Which types of cubic operator raise the lower bound

Example 1: oxygen difluoride with its F1–O and O–F3 bonds stretched to 2.15 Å, in 6-31G

Oxygen difluoride (F₂O, SMILES FOF, with its heavy atoms numbered from the left), with its F1–O and O–F3 bonds stretched from 1.37 to 2.15 Å. Its nuclei are fixed at these points, in Å:
F1 0 −1.717 0.398
O 0 0 −0.896
F3 0 1.717 0.398
We keep 20 electrons in 24 localized RHF/6-31G orbitals, and freeze 6 core electrons. Filled in Hartree–Fock: 1 = s(F1), 2 = px(F1), 3 = p(F1), 4 = σ(F1–O), 5 = s(O), 6 = px(O), 7 = σ(O–F3), 8 = s(F3), 9 = px(F3), 10 = p(F3). Empty: 11 = σ*(F1–O), 12 = σ*(O–F3). Outer (empty, and beyond the valence shells): 13–16 = s, px, py, pz on F1; 17–20 = s, px, py, pz on O; 21–24 = s, px, py, pz on F3.

H is the Hamiltonian in these orbitals, defined by its integrals rounded to doubles, and E₀ is its lowest singlet energy, in this finite basis and not the continuum. Energies are in millihartree, measured from the Hartree–Fock energy, rounded to −273.10942 hartree. Hartree–Fock means the solution that our iterations reach, which need not be the lowest. Bounds are proved, rounding errors included, and other numbers are only computed. The bounds are rounded outwards, and the windows between them come from the printed numbers, as do percentages. A solve can stop short of its optimum, usually by under 0.1 millihartree, so two solves of the same program can differ slightly.

A lower bound L comes from a semidefinite program that writes H − L as a sum of squares, plus terms that vanish at this electron number and spin. The P, Q and G conditions supply the squares O†O in which O is a sum of terms a_p a_q (P), of terms a†_p a†_q (Q), or of terms a†_p a_q and a constant (G). The T2′ condition supplies (C + u)†(C + u) + (C + v)(C + v)†, whose three-body parts cancel. Here C is a sum of cubic terms a†_p a_q a_r, and u and v are sums of single annihilators. We use the doublet part of T2′, in which C has spin ½ and is a sum of terms E_pq a_r, where E_pq = a†_p↑ a_q↑ + a†_p↓ a_q↓. The dual program minimizes the energy over one- and two-electron density matrices that give the vanishing terms a zero mean and no allowed square a negative one. No real state need have these relaxed density matrices. A square's mean is a quadratic form in its coefficients, so each condition says that this form's matrix has no negative eigenvalue. To write it, we normal-order the terms with respect to Hartree–Fock, and count distinct products of spin-orbital operators as orthonormal.

An upper bound comes from a trial state, for which we try two or more choices of orbitals and starting point, suggested by a rough solve with T2′, and keep the most promising. Apart from the bound, we compute the state's second-order perturbation correction, from a random sample of its terms if there are too many to sum.

A selected-CI trial state of about 1 million determinants in atom-centred orbitals gives E₀ ≤ −637.0, and second-order perturbation theory would lower its energy by 1.4. P, Q and G give E₀ ≥ −733.2, so the window between the bounds is 96.2 wide.

The whole T2′ matrix has rows for 24³ = 13824 index triples pqr. It gives E₀ ≥ −647.7, a window of 10.7. We now build it up by type, with u and v ranging over all orbitals. We sort the orbitals into classes: c = 4, 7, 11, 12 (most correlated, with an occupation in the trial state more than 0.3 from Hartree–Fock's); f = 1–3, 5, 6, 8–10 (other filled); o = 13–24 (outer). A pattern such as o†co stands for the terms a†_p a_q a_r with p in o, one of q and r in c and the other in o. Each round tries adding each of several patterns, and keeps the one that gains most per new triple. We stop after 11 rounds, or sooner if we have 94% of the whole matrix's gain or fewer than three candidates.

Before trying a change, we find the lowest and the fifth-lowest eigenvalue of the enlarged T2′ matrix at the present relaxed density matrices, in thousandths. A negative eigenvalue is a violation, and any above −0.05 is shown as 0.

We consider the patterns with a class for every index. A round's candidates are those that hold under 45% of all triples and would add something, counting as one any that would add the same triples. If that makes 20 or more, we cut them down to those that would add at least 10% to our triples, or at least 2% of all triples. If there are more than twelve candidates, we make a quick estimate of the lowest eigenvalue with each, and try the seven with the lowest ratio of that to (new triples)^0.6, and four others at random.

Round 1. We try 11 of the 18 candidates.
pattern | new triples | lowest eigenvalue | fifth
c†cc | 64 | −16.6 | 0
c†cf | 256 | 0 | 0
c†co | 384 | −1.0 | 0
c†fo | 768 | −1.6 | −0.7
f†cc | 128 | −0.3 | 0
f†cf | 512 | −1.9 | 0
f†ff | 512 | −0.5 | 0
o†cc | 192 | 0 | 0
o†co | 1152 | −2.6 | −1.3
o†ff | 768 | −0.2 | 0
o†fo | 2304 | −3.5 | −2.8
Gains (here and below, from the unrounded bounds), largest first: o†fo 2.6, o†co 0.36, f†cf 0.04, c†cc 0.02, c†fo 0.02, c†cf 0.00, c†co 0.00, f†cc 0.00, f†ff 0.00, o†cc 0.00, o†ff 0.00.
We add o†fo, which makes 2304 triples and gives E₀ ≥ −730.6, a window of 93.6.

Round 2, with o†fo. We try 11 of the 17 candidates.
pattern | new triples | lowest eigenvalue | fifth
c†cc | 64 | −14.4 | −0.5
c†co | 384 | −4.8 | −0.1
c†fo | 768 | −1.5 | −1.4
c†oo | 576 | −1.1 | −0.3
f†cc | 128 | −2.3 | 0
f†cf | 512 | −2.8 | −1.4
f†co | 768 | −2.6 | −0.2
f†ff | 512 | −3.8 | −1.9
o†co | 1152 | −3.3 | −1.6
o†ff | 768 | −1.2 | −0.5
o†oo | 1728 | −1.4 | −0.5
Gains, largest first: o†co 2.6, f†ff 1.9, c†co 1.7, f†co 1.5, c†fo 1.1, f†cf 1.1, f†cc 0.96, c†oo 0.81, o†oo 0.66, o†ff 0.39, c†cc 0.21.
We add f†cc, which makes 2432 triples and gives E₀ ≥ −729.6, a window of 92.6.

Round 3, with o†fo and f†cc. We try 11 of the 16 candidates.
pattern | new triples | lowest eigenvalue | fifth
c†cc | 64 | −39.9 | −6.6
c†cf | 256 | −6.0 | −0.7
c†co | 384 | −5.1 | −0.1
c†ff | 256 | −0.1 | 0
f†cf | 512 | −2.7 | −1.7
f†co | 768 | −3.8 | −0.2
f†ff | 512 | −3.5 | −1.9
f†oo | 1152 | −1.3 | −0.4
o†cc | 192 | −0.5 | 0
o†co | 1152 | −3.6 | −1.8
o†ff | 768 | −1.3 | −1.1
Gains, largest first: o†co 3.2, c†co 2.2, f†co 2.2, f†ff 2.0, f†oo 2.0, f†cf 1.1, c†cf 0.54, o†ff 0.49, c†cc 0.48, c†ff 0.08, o†cc 0.07.
We add c†cc, which makes 2496 triples and gives E₀ ≥ −729.1, a window of 92.1.

Round 4, with o†fo, f†cc and c†cc. We try 11 of the 15 candidates.
pattern | new triples | lowest eigenvalue | fifth
c†cf | 256 | −12.3 | −4.8
c†co | 384 | −5.6 | −1.1
c†ff | 256 | −19.9 | −1.1
c†fo | 768 | −2.0 | −1.4
c†oo | 576 | −1.3 | −0.4
f†cf | 512 | −32.3 | −9.6
f†co | 768 | −4.0 | −1.8
f†ff | 512 | −4.3 | −2.3
o†cc | 192 | −4.4 | −0.3
o†co | 1152 | −7.2 | −2.7
o†ff | 768 | −2.5 | −1.2
Gains, largest first: f†cf 4.4, o†co 3.8, c†co 2.5, f†co 2.3, f†ff 2.3, c†fo 1.4, c†oo 1.1, c†cf 0.94, o†ff 0.65, o†cc 0.53, c†ff 0.21.
We add f†cf, which makes 3008 triples and gives E₀ ≥ −724.7, a window of 87.7.

Round 5, with o†fo, f†cc, c†cc and f†cf. We try 11 of the 14 candidates.
pattern | new triples | lowest eigenvalue | fifth
c†cf | 256 | −8.5 | −4.6
c†co | 384 | −6.3 | −1.7
c†ff | 256 | −30.7 | −2.6
c†oo | 576 | −1.5 | −0.4
f†co | 768 | −3.8 | −1.7
f†ff | 512 | −4.4 | −3.1
f†fo | 1536 | −3.8 | −1.8
f†oo | 1152 | −1.7 | −1.1
o†cc | 192 | −5.1 | −0.7
o†cf | 768 | −4.9 | −1.6
o†co | 1152 | −5.7 | −2.6
Gains, largest first: o†co 6.1, c†co 3.9, f†fo 3.8, f†co 3.6, o†cf 3.5, f†oo 3.1, f†ff 2.8, c†cf 1.8, o†cc 1.6, c†oo 1.4, c†ff 0.68.
We add c†co, which makes 3392 triples and gives E₀ ≥ −720.8, a window of 83.8.

Round 6, with o†fo, f†cc, c†cc, f†cf and c†co. We try 11 of the 13 candidates.
pattern | new triples | lowest eigenvalue | fifth
c†cf | 256 | −9.2 | −3.2
c†ff | 256 | −32.7 | −3.2
c†oo | 576 | −1.9 | −0.5
f†co | 768 | −4.8 | −1.7
f†ff | 512 | −5.3 | −2.8
f†fo | 1536 | −3.9 | −1.6
f†oo | 1152 | −1.9 | −1.1
o†cc | 192 | −4.4 | −0.5
o†cf | 768 | −4.5 | −1.5
o†co | 1152 | −5.7 | −2.6
o†ff | 768 | −2.6 | −1.9
Gains, largest first: o†co 7.0, f†co 4.0, f†fo 3.9, f†oo 3.5, f†ff 3.1, o†cf 3.1, c†oo 2.0, c†cf 1.7, o†cc 1.5, o†ff 1.4, c†ff 0.80.
We add o†cc, which makes 3584 triples and gives E₀ ≥ −719.3, a window of 82.3.

Round 7, with o†fo, f†cc, c†cc, f†cf, c†co and o†cc.
pattern | new triples | lowest eigenvalue | fifth
c†cf | 256 | −10.8 | −3.9
c†ff | 256 | −35.6 | −3.8
c†fo | 768 | −2.2 | −1.0
c†oo | 576 | −1.8 | −0.5
f†co | 768 | −4.8 | −1.8
f†ff | 512 | −5.4 | −3.1
f†fo | 1536 | −3.7 | −1.5
f†oo | 1152 | −2.1 | −1.1
o†cf | 768 | −6.5 | −2.1
o†co | 1152 | −5.7 | −2.9
o†ff | 768 | −2.8 | −1.9
o†oo | 1728 | −3.1 | −1.0
Gains, largest first: o†cf 10.0, o†co 8.0, f†fo 4.5, f†co 4.1, f†oo 3.9, f†ff 3.3, o†oo 3.0, c†cf 2.0, c†oo 2.0, o†ff 2.0, c†fo 1.8, c†ff 1.3.
We add o†cf, which makes 4352 triples and gives E₀ ≥ −709.3, a window of 72.3.

Round 8, with o†fo, f†cc, c†cc, f†cf, c†co, o†cc and o†cf.
pattern | new triples | lowest eigenvalue | fifth
c†cf | 256 | −9.1 | −4.2
c†ff | 256 | −33.2 | −2.6
c†fo | 768 | −2.0 | −1.0
c†oo | 576 | −0.8 | −0.3
f†co | 768 | −4.9 | −1.8
f†ff | 512 | −3.7 | −2.8
f†fo | 1536 | −3.8 | −1.6
f†oo | 1152 | −1.7 | −1.1
o†co | 1152 | −5.4 | −2.8
o†ff | 768 | −4.5 | −3.7
o†oo | 1728 | −3.3 | −1.8
Gains, largest first: o†ff 12.8, o†co 9.4, f†fo 7.1, o†oo 5.1, f†co 4.9, f†ff 4.5, c†cf 3.8, f†oo 3.8, c†ff 3.0, c†fo 2.6, c†oo 1.4.
We add o†ff, which makes 5120 triples and gives E₀ ≥ −696.5, a window of 59.5.

Round 9, with o†fo, f†cc, c†cc, f†cf, c†co, o†cc, o†cf and o†ff.
pattern | new triples | lowest eigenvalue | fifth
c†cf | 256 | −8.0 | −2.6
c†ff | 256 | −11.9 | −1.8
c†fo | 768 | −1.1 | −0.7
c†oo | 576 | −0.5 | −0.2
f†co | 768 | −4.5 | −2.1
f†ff | 512 | −3.2 | −2.4
f†fo | 1536 | −3.1 | −1.3
f†oo | 1152 | −0.9 | −0.4
o†co | 1152 | −4.5 | −2.5
o†oo | 1728 | −2.4 | −1.1
Gains, largest first: c†cf 14.5, f†fo 8.8, o†co 8.2, f†ff 7.1, f†co 6.4, c†ff 5.4, o†oo 3.2, c†fo 3.1, f†oo 1.7, c†oo 1.1.
We add c†cf, which makes 5376 triples and gives E₀ ≥ −682.0, a window of 45.0.

Round 10, with o†fo, f†cc, c†cc, f†cf, c†co, o†cc, o†cf, o†ff and c†cf.
pattern | new triples | lowest eigenvalue | fifth
c†ff | 256 | −15.2 | −1.9
c†fo | 768 | −1.0 | −0.7
c†oo | 576 | −0.4 | −0.1
f†co | 768 | −3.9 | −1.1
f†ff | 512 | −4.0 | −2.3
f†fo | 1536 | −3.3 | −1.3
f†oo | 1152 | −0.9 | −0.3
o†co | 1152 | −4.2 | −2.8
o†oo | 1728 | −3.0 | −1.3
Gains, largest first: o†co 8.8, f†ff 8.2, f†fo 7.6, c†ff 6.3, f†co 4.9, o†oo 3.7, c†fo 2.5, f†oo 1.3, c†oo 1.0.
We add c†ff, which makes 5632 triples and gives E₀ ≥ −675.7, a window of 38.7.

Round 11, with o†fo, f†cc, c†cc, f†cf, c†co, o†cc, o†cf, o†ff, c†cf and c†ff.
pattern | new triples | lowest eigenvalue | fifth
c†fo | 768 | −0.8 | −0.7
c†oo | 576 | −0.5 | −0.2
f†co | 768 | −1.3 | −0.6
f†ff | 512 | −4.3 | −2.4
f†fo | 1536 | −3.4 | −1.3
f†oo | 1152 | −1.0 | −0.4
o†co | 1152 | −4.4 | −3.0
o†oo | 1728 | −3.2 | −1.3
Gains, largest first: o†co 9.4, f†ff 8.1, f†fo 7.1, o†oo 3.4, f†co 2.6, c†fo 2.5, f†oo 1.4, c†oo 1.1.
We add f†ff, which makes 6144 triples and gives E₀ ≥ −667.6, a window of 30.6.

So 44% of the triples gain 65.6 of the possible 85.5, or 77%.

Example 2: nitrosyl fluoride with its O–N–F angle at 120°, in 6-31G

The definitions and methods carry over from above, with every symbol now referring to this example.

Nitrosyl fluoride (FNO, SMILES O=NF), with its O–N–F angle set to 120°. Its nuclei are fixed at these points, in Å:
O −0.475 −1.043 0
N 0.391 −0.303 0
F 0.118 1.163 0
We keep 18 electrons in 24 localized RHF/6-31G orbitals, and freeze 6 core electrons. Filled in Hartree–Fock: 1 = sp(O), 2 = p(O), 3 = σ(O–N), 4 = πz(O–N), 5 = sp(N), 6 = σ(N–F), 7 = s(F), 8 = p(F), 9 = pz(F). Empty: 10 = σ*(O–N), 11 = πz*(O–N), 12 = σ*(N–F). Outer (empty, and beyond the valence shells): 13–16 = s, px, py, pz on O; 17–20 = s, px, py, pz on N; 21–24 = s, px, py, pz on F.

Energies are in millihartree, measured from the Hartree–Fock energy, rounded to −228.50311 hartree.

A selected-CI trial state of about 1 million determinants in localized orbitals gives E₀ ≤ −400.1, and second-order perturbation theory would lower its energy by 3.2. P, Q and G give E₀ ≥ −496.8, so the window between the bounds is 96.7 wide.

The whole T2′ matrix has rows for 24³ = 13824 index triples pqr. It gives E₀ ≥ −407.3, a window of 7.2. We now build it up by type, with u and v ranging over all orbitals. We sort the orbitals into classes: f = 1–9 (filled); e = 10–12 (empty valence); o = 13–24 (outer). A pattern such as o†fo stands for the terms a†_p a_q a_r with p in o, one of q and r in f and the other in o, and ∗ is any orbital.

We consider the patterns with a class for every index and, since their lowest eigenvalues all look small beside the whole matrix's gain, also those with two ∗.

Round 1. We try 11 of the 21 candidates.
pattern | new triples | lowest eigenvalue | fifth
f†ff | 729 | −5.0 | −1.7
f†fe | 486 | −5.8 | −3.9
f†ee | 81 | −0.7 | 0
e†ff | 243 | −4.9 | 0
e†fo | 648 | −2.0 | −1.3
e†ee | 27 | 0 | 0
o†ff | 972 | −1.9 | −0.4
o†eo | 864 | 0 | 0
f†∗∗ | 5184 | −28.3 | −14.4
e†∗∗ | 1728 | −10.2 | −3.9
∗†e∗ | 3240 | −18.0 | −9.9
Gains (here and below, from the unrounded bounds), largest first: f†∗∗ 42.0, ∗†e∗ 21.9, e†∗∗ 3.8, f†fe 1.6, o†ff 0.71, e†ff 0.61, f†ff 0.34, e†fo 0.14, f†ee 0.00, e†ee 0.00, o†eo 0.00.
We add f†∗∗, which makes 5184 triples and gives E₀ ≥ −454.9, a window of 54.8.

Round 2, with f†∗∗. We try 11 of the 14 candidates.
pattern | new triples | lowest eigenvalue | fifth
e†ff | 243 | −5.3 | −0.6
e†fe | 162 | −5.1 | −2.1
e†fo | 648 | −2.1 | −1.7
e†ee | 27 | −2.3 | −0.7
e†eo | 216 | −2.7 | −1.2
e†oo | 432 | −0.9 | −0.5
o†ff | 972 | −1.9 | −1.4
o†ee | 108 | −0.8 | −0.4
o†eo | 864 | −2.4 | −1.6
e†∗∗ | 1728 | −10.2 | −5.8
∗†e∗ | 2025 | −9.2 | −5.4
Gains, largest first: e†∗∗ 17.6, ∗†e∗ 17.3, o†ff 9.0, o†eo 4.5, e†fe 4.1, e†ff 3.7, e†fo 3.5, e†eo 3.5, e†oo 2.0, e†ee 1.5, o†ee 0.81.
We add e†ee, which makes 5211 triples and gives E₀ ≥ −453.4, a window of 53.3.

Round 3, with f†∗∗ and e†ee. We try 11 of the 13 candidates.
pattern | new triples | lowest eigenvalue | fifth
e†ff | 243 | −6.2 | −1.2
e†fe | 162 | −5.8 | −2.0
e†eo | 216 | −2.8 | −1.2
o†ff | 972 | −1.9 | −1.3
o†fe | 648 | −1.4 | −0.7
o†fo | 2592 | −2.9 | −2.0
o†ee | 108 | −0.8 | −0.4
o†eo | 864 | −2.5 | −1.8
o†oo | 1728 | −1.6 | −1.0
e†∗∗ | 1701 | −9.5 | −4.9
∗†e∗ | 1998 | −9.3 | −4.2
Gains, largest first: e†∗∗ 16.1, ∗†e∗ 15.8, o†fo 10.0, o†ff 9.3, o†oo 4.8, e†fe 4.4, o†eo 4.3, e†eo 3.8, e†ff 3.6, o†fe 2.1, o†ee 0.88.
We add e†fe, which makes 5373 triples and gives E₀ ≥ −449.0, a window of 48.9.

Round 4, with f†∗∗, e†ee and e†fe.
pattern | new triples | lowest eigenvalue | fifth
e†ff | 243 | −3.4 | −0.6
e†fo | 648 | −1.8 | −1.5
e†eo | 216 | −2.1 | −0.8
e†oo | 432 | −0.8 | −0.6
o†ff | 972 | −1.9 | −1.5
o†fe | 648 | −1.2 | −0.7
o†fo | 2592 | −3.0 | −1.9
o†ee | 108 | −0.7 | −0.4
o†eo | 864 | −2.4 | −1.6
o†oo | 1728 | −1.7 | −1.0
e†∗∗ | 1539 | −4.8 | −2.5
∗†e∗ | 1836 | −4.3 | −2.4
Gains, largest first: e†∗∗ 11.8, ∗†e∗ 11.5, o†ff 9.9, o†fo 9.9, o†oo 5.3, o†eo 5.0, e†fo 3.3, e†ff 3.2, e†eo 3.0, o†fe 2.2, e†oo 2.0, o†ee 1.0.
We add e†eo, which makes 5589 triples and gives E₀ ≥ −446.1, a window of 46.0.

Round 5, with f†∗∗, e†ee, e†fe and e†eo.
pattern | new triples | lowest eigenvalue | fifth
e†ff | 243 | −3.2 | −0.5
e†fo | 648 | −1.8 | −1.2
e†oo | 432 | −0.8 | −0.5
o†ff | 972 | −1.8 | −1.3
o†fe | 648 | −1.2 | −0.7
o†fo | 2592 | −2.7 | −1.7
o†ee | 108 | −0.7 | −0.3
o†eo | 864 | −2.4 | −1.5
o†oo | 1728 | −1.5 | −1.0
e†∗∗ | 1323 | −4.2 | −2.0
∗†e∗ | 1620 | −3.0 | −1.9
Gains, largest first: o†fo 9.2, o†ff 8.8, e†∗∗ 8.8, ∗†e∗ 8.5, o†eo 4.7, o†oo 4.4, e†fo 3.3, e†ff 3.1, e†oo 2.3, o†fe 1.9, o†ee 0.91.
We add e†ff, which makes 5832 triples and gives E₀ ≥ −443.0, a window of 42.9.

Round 6, with f†∗∗, e†ee, e†fe, e†eo and e†ff.
pattern | new triples | lowest eigenvalue | fifth
e†fo | 648 | −1.8 | −1.0
e†oo | 432 | −0.9 | −0.5
o†ff | 972 | −2.7 | −1.6
o†fe | 648 | −1.3 | −0.7
o†fo | 2592 | −2.5 | −1.7
o†ee | 108 | −0.6 | −0.3
o†eo | 864 | −2.6 | −1.4
o†oo | 1728 | −1.6 | −1.0
e†∗∗ | 1080 | −2.0 | −1.2
∗†e∗ | 1620 | −3.0 | −1.8
Gains, largest first: o†ff 13.5, ∗†e∗ 9.7, o†fo 9.5, o†eo 5.7, e†∗∗ 5.7, o†oo 5.3, e†fo 3.2, e†oo 2.1, o†fe 2.1, o†ee 1.1.
We add o†ff, which makes 6804 triples and gives E₀ ≥ −429.5, a window of 29.4.

Round 7, with f†∗∗, e†ee, e†fe, e†eo, e†ff and o†ff.
pattern | new triples | lowest eigenvalue | fifth
e†fo | 648 | −1.5 | −0.8
e†oo | 432 | −1.1 | −0.7
o†fe | 648 | −1.9 | −1.3
o†fo | 2592 | −3.1 | −1.9
o†ee | 108 | −0.7 | −0.4
o†eo | 864 | −2.9 | −1.4
o†oo | 1728 | −0.6 | −0.5
e†∗∗ | 1080 | −1.7 | −1.1
∗†e∗ | 1620 | −3.2 | −2.2
Gains, largest first: ∗†e∗ 15.5, o†fo 9.1, o†fe 7.7, e†∗∗ 6.9, o†eo 5.5, e†fo 3.7, o†oo 2.9, e†oo 2.8, o†ee 0.60.
We add o†fe, which makes 7452 triples and gives E₀ ≥ −421.8, a window of 21.7.

Round 8, with f†∗∗, e†ee, e†fe, e†eo, e†ff, o†ff and o†fe.
pattern | new triples | lowest eigenvalue | fifth
e†fo | 648 | −1.6 | −0.8
e†oo | 432 | −0.2 | −0.1
o†fo | 2592 | −3.2 | −1.9
o†ee | 108 | −1.5 | −0.6
o†eo | 864 | −2.9 | −1.5
o†oo | 1728 | −0.6 | −0.5
e†∗∗ | 1080 | −1.8 | −0.8
∗†e∗ | 972 | −3.0 | −1.7
Gains, largest first: o†fo 8.7, ∗†e∗ 7.8, o†eo 6.0, e†∗∗ 4.7, e†fo 4.0, o†oo 2.0, o†ee 1.4, e†oo 0.64.
We add o†ee, which makes 7560 triples and gives E₀ ≥ −420.4, a window of 20.3.

Round 9, with f†∗∗, e†ee, e†fe, e†eo, e†ff, o†ff, o†fe and o†ee.
pattern | new triples | lowest eigenvalue | fifth
e†fo | 648 | −1.1 | −0.7
e†oo | 432 | −0.2 | −0.1
o†fo | 2592 | −3.2 | −1.9
o†eo | 864 | −2.9 | −1.5
o†oo | 1728 | −0.6 | −0.4
e†∗∗ | 1080 | −1.1 | −0.8
Gains, largest first: o†fo 8.8, o†eo 6.4, e†∗∗ 4.3, e†fo 3.6, o†oo 1.5, e†oo 0.57.
We add o†eo, which makes 8424 triples and gives E₀ ≥ −414.0, a window of 13.9.

Round 10, with f†∗∗, e†ee, e†fe, e†eo, e†ff, o†ff, o†fe, o†ee and o†eo.
pattern | new triples | lowest eigenvalue | fifth
e†fo | 648 | −0.4 | −0.2
e†oo | 432 | −0.2 | −0.1
o†fo | 2592 | −1.5 | −0.9
o†oo | 1728 | −0.6 | −0.4
e†∗∗ | 1080 | −0.4 | −0.3
Gains, largest first: o†fo 5.2, o†oo 1.7, e†∗∗ 1.7, e†fo 1.1, e†oo 0.65.
We add o†fo, which makes 11016 triples and gives E₀ ≥ −408.8, a window of 8.7.

So 80% of the triples gain 88.0 of the possible 89.5, or 98%.

Example 3: fluoroacetylene with its C1–C2–F angle at 80°, in 6-31G

The definitions and methods carry over from above, with every symbol now referring to this example.

Fluoroacetylene (C₂HF, SMILES C#CF, with its heavy atoms numbered from the left), with its C1–C2–F angle set to 80°. Its nuclei are fixed at these points, in Å:
C1 0.137 −0.839 0
C2 −0.732 −0.022 0
F 0.297 0.746 0
H 0.899 −1.555 0
We keep 16 electrons in 26 localized RHF/6-31G orbitals, and freeze 6 core electrons. Filled in Hartree–Fock: 1 = σ(C1–C2), 2 = πz(C1–C2), 3 = σ(C1–H), 4 = sp(C2), 5 = σ(C2–F), 6 = sp(F), 7 = p(F), 8 = pz(F). Empty: 9 = p(C1), 10 = σ*(C1–C2), 11 = πz*(C1–C2), 12 = σ*(C1–H), 13 = σ*(C2–F). Outer (empty, and beyond the valence shells): 14–17 = s, px, py, pz on C1; 18–21 = s, px, py, pz on C2; 22–25 = s, px, py, pz on F; 26 = s on H.

Energies are in millihartree, measured from the Hartree–Fock energy, rounded to −175.37595 hartree.

A selected-CI trial state of about 2 million determinants in localized orbitals gives E₀ ≤ −289.4, and second-order perturbation theory would lower its energy by 1.8. P, Q and G give E₀ ≥ −380.3, so the window between the bounds is 90.9 wide.

The whole T2′ matrix has rows for 26³ = 17576 index triples pqr. It gives E₀ ≥ −294.5, a window of 5.1. We now build it up by type, with u and v ranging over all orbitals. We sort the orbitals into classes: f = 1–8 (filled); e = 9–13 (empty valence); o = 14–26 (outer). A pattern such as o†fo stands for the terms a†_p a_q a_r with p in o, one of q and r in f and the other in o.

We consider the patterns with a class for every index.

Round 1. We try 11 of the 18 candidates.
pattern | new triples | lowest eigenvalue | fifth
f†ff | 512 | −3.4 | −1.1
f†fe | 640 | −8.4 | −5.1
f†ee | 200 | −8.0 | 0
f†eo | 1040 | 0 | 0
f†oo | 1352 | 0 | 0
e†ff | 320 | −11.1 | 0
e†fe | 400 | −7.1 | −3.0
e†fo | 1040 | −1.3 | −0.5
o†ff | 832 | −1.2 | 0
o†ee | 325 | 0 | 0
o†oo | 2197 | 0 | 0
Gains (here and below, from the unrounded bounds), largest first: f†fe 2.3, e†ff 2.0, f†ee 0.99, e†fe 0.91, o†ff 0.29, f†ff 0.11, e†fo 0.05, f†eo 0.00, f†oo 0.00, o†ee 0.00, o†oo 0.00.
We add e†ff, which makes 320 triples and gives E₀ ≥ −378.3, a window of 88.9.

Round 2, with e†ff. We try 11 of the 17 candidates.
pattern | new triples | lowest eigenvalue | fifth
f†ff | 512 | −10.7 | −1.8
f†fe | 640 | −14.8 | −7.2
f†fo | 1664 | −3.6 | −2.1
f†ee | 200 | −4.7 | 0
e†fe | 400 | −10.9 | −4.3
e†ee | 125 | −11.3 | −0.5
e†oo | 845 | −0.6 | −0.1
o†ff | 832 | −8.8 | −3.9
o†fe | 1040 | −2.7 | −1.0
o†fo | 2704 | −1.9 | −0.8
o†ee | 325 | −2.9 | −0.7
Gains, largest first: o†ff 13.6, f†fe 8.0, f†ff 3.1, f†fo 2.9, e†fe 2.8, e†ee 1.3, o†fo 1.3, o†ee 1.3, o†fe 1.1, f†ee 0.43, e†oo 0.13.
We add o†ff, which makes 1152 triples and gives E₀ ≥ −364.7, a window of 75.3.

Round 3, with e†ff and o†ff. We try 11 of the 16 candidates.
pattern | new triples | lowest eigenvalue | fifth
f†ff | 512 | −15.0 | −3.1
f†fe | 640 | −15.9 | −7.2
f†fo | 1664 | −2.8 | −1.6
f†ee | 200 | −4.9 | −0.1
e†fe | 400 | −14.8 | −5.1
e†ee | 125 | −11.6 | −0.9
e†oo | 845 | −0.6 | −0.2
o†fe | 1040 | −4.1 | −2.3
o†fo | 2704 | −2.2 | −1.2
o†ee | 325 | −2.5 | −0.8
o†oo | 2197 | −1.4 | −0.8
Gains, largest first: f†fe 11.3, f†ff 8.9, e†fe 7.6, o†fe 5.5, f†fo 4.7, o†fo 2.8, e†ee 2.4, o†oo 1.9, o†ee 1.4, f†ee 0.78, e†oo 0.57.
We add e†ee, which makes 1277 triples and gives E₀ ≥ −362.3, a window of 72.9.

Round 4, with e†ff, o†ff and e†ee. We try 11 of the 15 candidates.
pattern | new triples | lowest eigenvalue | fifth
f†ff | 512 | −13.4 | −3.2
f†fe | 640 | −13.2 | −8.3
f†ee | 200 | −7.4 | 0
f†oo | 1352 | −0.1 | 0
e†fe | 400 | −11.9 | −3.5
e†fo | 1040 | −1.7 | −1.2
e†eo | 650 | −1.5 | −0.7
e†oo | 845 | −0.4 | −0.1
o†fe | 1040 | −4.1 | −2.2
o†ee | 325 | −1.6 | −0.7
o†eo | 1690 | −4.8 | −1.3
Gains, largest first: f†fe 11.0, f†ff 9.2, e†fe 7.3, o†fe 6.0, o†eo 3.8, e†fo 2.2, e†eo 2.2, f†ee 1.7, o†ee 1.0, e†oo 0.54, f†oo 0.07.
We add e†fe, which makes 1677 triples and gives E₀ ≥ −355.1, a window of 65.7.

Round 5, with e†ff, o†ff, e†ee and e†fe. We try 11 of the 14 candidates.
pattern | new triples | lowest eigenvalue | fifth
f†ff | 512 | −10.5 | −5.5
f†fe | 640 | −9.5 | −7.4
f†fo | 1664 | −2.8 | −1.9
f†ee | 200 | −7.6 | −1.0
e†fo | 1040 | −4.1 | −2.4
e†eo | 650 | −1.3 | −0.7
e†oo | 845 | −1.2 | −0.2
o†fe | 1040 | −3.2 | −2.0
o†fo | 2704 | −4.8 | −2.6
o†ee | 325 | −1.5 | −0.6
o†eo | 1690 | −4.6 | −1.6
Gains, largest first: f†ff 11.2, f†fe 10.6, o†fo 7.2, f†fo 6.1, o†fe 5.4, e†fo 4.5, o†eo 3.8, f†ee 3.7, e†eo 2.3, o†ee 0.82, e†oo 0.78.
We add f†ff, which makes 2189 triples and gives E₀ ≥ −343.9, a window of 54.5.

Round 6, with e†ff, o†ff, e†ee, e†fe and f†ff. We try 11 of the 13 candidates.
pattern | new triples | lowest eigenvalue | fifth
f†fe | 640 | −10.1 | −4.8
f†fo | 1664 | −2.1 | −1.5
f†ee | 200 | −8.7 | −2.3
f†eo | 1040 | −2.8 | −1.8
e†fo | 1040 | −4.6 | −2.9
e†eo | 650 | −1.4 | −0.8
e†oo | 845 | −1.2 | −0.5
o†fe | 1040 | −3.1 | −2.1
o†fo | 2704 | −4.7 | −3.0
o†eo | 1690 | −4.9 | −2.1
o†oo | 2197 | −1.3 | −0.7
Gains, largest first: o†fo 10.4, f†fe 8.5, o†fe 7.2, e†fo 6.8, f†fo 5.6, f†ee 5.1, o†eo 4.1, f†eo 3.8, e†eo 2.7, o†oo 2.7, e†oo 1.2.
We add f†ee, which makes 2389 triples and gives E₀ ≥ −338.8, a window of 49.4.

Round 7, with e†ff, o†ff, e†ee, e†fe, f†ff and f†ee.
pattern | new triples | lowest eigenvalue | fifth
f†fe | 640 | −6.0 | −3.1
f†fo | 1664 | −1.7 | −1.2
f†eo | 1040 | −5.1 | −3.1
f†oo | 1352 | −3.6 | −1.8
e†fo | 1040 | −5.2 | −3.0
e†eo | 650 | −1.0 | −0.5
e†oo | 845 | −1.1 | −0.5
o†fe | 1040 | −2.8 | −2.0
o†fo | 2704 | −5.7 | −3.5
o†ee | 325 | −1.0 | −0.6
o†eo | 1690 | −3.6 | −1.3
o†oo | 2197 | −1.3 | −0.8
Gains, largest first: o†fo 14.1, e†fo 7.9, f†eo 7.5, o†fe 7.1, f†fe 6.2, f†fo 5.3, f†oo 5.1, o†eo 3.5, o†oo 2.9, e†eo 2.2, e†oo 1.4, o†ee 0.75.
We add f†fe, which makes 3029 triples and gives E₀ ≥ −332.6, a window of 43.2.

Round 8, with e†ff, o†ff, e†ee, e†fe, f†ff, f†ee and f†fe.
pattern | new triples | lowest eigenvalue | fifth
f†fo | 1664 | −1.9 | −1.3
f†eo | 1040 | −4.5 | −2.7
f†oo | 1352 | −3.8 | −1.7
e†fo | 1040 | −3.6 | −2.2
e†eo | 650 | −0.9 | −0.4
e†oo | 845 | −1.2 | −0.6
o†fe | 1040 | −3.2 | −2.0
o†fo | 2704 | −5.7 | −3.3
o†ee | 325 | −1.1 | −0.6
o†eo | 1690 | −3.3 | −2.4
o†oo | 2197 | −1.4 | −0.9
Gains, largest first: o†fo 14.7, e†fo 7.9, f†eo 7.2, o†fe 6.9, o†eo 5.8, f†fo 5.7, f†oo 5.0, o†oo 3.3, e†eo 1.6, e†oo 1.4, o†ee 0.80.
We add e†fo, which makes 4069 triples and gives E₀ ≥ −324.7, a window of 35.3.

Round 9, with e†ff, o†ff, e†ee, e†fe, f†ff, f†ee, f†fe and e†fo.
pattern | new triples | lowest eigenvalue | fifth
f†fo | 1664 | −1.3 | −0.8
f†eo | 1040 | −3.1 | −1.1
f†oo | 1352 | −2.2 | −1.2
e†eo | 650 | −0.4 | −0.3
e†oo | 845 | −0.9 | −0.5
o†fe | 1040 | −2.9 | −1.8
o†fo | 2704 | −4.0 | −2.7
o†ee | 325 | −0.8 | −0.4
o†eo | 1690 | −2.7 | −1.9
o†oo | 2197 | −1.1 | −0.6
Gains, largest first: o†fo 12.3, o†fe 7.2, f†eo 5.2, f†fo 4.7, f†oo 4.7, o†eo 4.6, o†oo 3.0, e†oo 1.6, e†eo 1.4, o†ee 0.72.
We add o†fe, which makes 5109 triples and gives E₀ ≥ −317.5, a window of 28.1.

Round 10, with e†ff, o†ff, e†ee, e†fe, f†ff, f†ee, f†fe, e†fo and o†fe.
pattern | new triples | lowest eigenvalue | fifth
f†fo | 1664 | −1.4 | −0.8
f†eo | 1040 | −2.1 | −0.9
f†oo | 1352 | −2.3 | −1.2
e†eo | 650 | −0.4 | −0.2
e†oo | 845 | −0.4 | −0.1
o†fo | 2704 | −4.1 | −2.9
o†ee | 325 | −1.4 | −0.8
o†eo | 1690 | −2.6 | −1.9
o†oo | 2197 | −1.1 | −0.6
Gains, largest first: o†fo 12.1, f†oo 4.9, o†eo 4.1, f†fo 4.0, f†eo 4.0, o†oo 1.9, e†eo 1.4, o†ee 1.2, e†oo 0.71.
We add o†fo, which makes 7813 triples and gives E₀ ≥ −305.3, a window of 15.9.

Round 11, with e†ff, o†ff, e†ee, e†fe, f†ff, f†ee, f†fe, e†fo, o†fe and o†fo.
pattern | new triples | lowest eigenvalue | fifth
f†fo | 1664 | −0.6 | −0.3
f†eo | 1040 | −2.1 | −0.8
f†oo | 1352 | −0.6 | −0.4
e†eo | 650 | −0.3 | −0.1
e†oo | 845 | −0.2 | 0
o†ee | 325 | −1.0 | −0.6
o†eo | 1690 | −1.0 | −0.6
o†oo | 2197 | −0.7 | −0.4
Gains, largest first: f†eo 4.7, f†fo 2.3, o†eo 1.8, f†oo 1.3, o†oo 1.1, o†ee 0.95, e†eo 0.91, e†oo 0.37.
We add f†eo, which makes 8853 triples and gives E₀ ≥ −300.6, a window of 11.2.

So 50% of the triples gain 79.7 of the possible 85.8, or 93%.